Sums of squares for a spin-½ chain with XXZ, ZXX, YY and X terms

Each site n ∈ ℤ has a spin ½, with Pauli matrices Xₙ, Yₙ, Zₙ, and

H = Σₙ [XₙXₙ₊₁Zₙ₊₂ + ZₙXₙ₊₁Xₙ₊₂ − 0.75 YₙYₙ₊₁ − 0.25 Xₙ].

Bound the ground-state energy per site, e, by writing H as a constant plus squares.

Bounds are rounded outwards (lower ones down, upper ones up), but values after ≈ are rounded to the nearest. Gaps come from the printed numbers.

Term by term, e ≥ −3. Anticommuting terms do better, with a term shared among its translates where that helps: (X₁X₂Z₃ − 0.75Y₃Y₄ − 0.25X₃)² = 1.625 and ((1/3)Z₁X₂X₃ + (1/3)Z₂X₃X₄ + (1/3)Z₃X₄X₅)² = 1/3, so e ≥ −√1.625 − √(1/3) ≥ −1.853.

A square A†A has a nonnegative mean, and a Pauli string's lies in [−1, 1]. Write ≃ for equality once summed over translates.
A = 4 − X₂ − 3Y₁Y₂ + 2Z₂X₃X₄ has A†A = 30 − 8X₂ − 24Y₁Y₂ + 16Z₂X₃X₄ ≃ 30 − 8X₁ − 24Y₁Y₂ + 16Z₁X₂X₃.
B = 5 + 3X₁X₂Z₃ + 3X₂X₃Z₄ + 3X₃X₄Z₅ has B†B = 52 + 30X₁X₂Z₃ + 30X₂X₃Z₄ + 30X₃X₄Z₅ ≃ 52 + 90X₁X₂Z₃.
C = 2 + Z₁X₂X₃ + Z₂X₃X₄ + Z₃X₄X₅ has C†C = 7 + 4Z₁X₂X₃ + 4Z₂X₃X₄ + 4Z₃X₄X₅ ≃ 7 + 12Z₁X₂X₃.
The summand of H is then ≃ (1/32) A†A + (1/90) B†B + (1/24) C†C − 1301/720, so e ≥ −1301/720 ≈ −1.8069.

Matrix-product states of bond dimension χ give e ≤ −1.439 (χ = 2), −1.518 (χ = 4), −1.538 (χ = 8) and −1.539 (χ = 16 to 32). From its unrounded means, the best has ⟨A†A⟩ = 3.97, ⟨B†B⟩ = 8.44 and ⟨C†C⟩ = 1.2. With their weights these contribute 0.124 + 0.094 + 0.050 = 0.268, which up to rounding is its excess over −1301/720. The best product state found has −0.976, which puts the correlation energy at about 0.563. Gaps to −1.539 below are fractions of that.

A semidefinite program finds the best squares built from all strings, of limited length, in a window of sites, with leftover terms of H bounded by their size:

most factors | most sites spanned | window | strings | e ≥ | gap | time
1 | 1 | 4 | 13 | −2.779 | 220% | 0.02 s
1 | 1 | 12 | 37 | −2.776 | 220% | 0.04 s
2 | 2 | 4 | 40 | −1.963 | 75% | 0.04 s
2 | 2 | 10 | 112 | −1.827 | 51% | 0.5 s
2 | 3 | 6 | 100 | −1.720 | 32% | 0.3 s
3 | 3 | 4 | 112 | −1.716 | 31% | 0.2 s
3 | 3 | 6 | 208 | −1.705 | 29% | 3 s
2 | 3 | 10 | 184 | −1.670 | 23% | 3 s

So −1.670 ≤ e ≤ −1.539. The lower bound comes from the row (2, 3, 10), by a separate certificate that is not printed.

uncertified mean | best row's optimum | trial state
XₙXₙ₊₁Zₙ₊₂ | −0.558 | −0.484
ZₙXₙ₊₁Xₙ₊₂ | −0.558 | −0.484
YₙYₙ₊₁ | 0.669 | 0.615
Xₙ | 0.207 | 0.439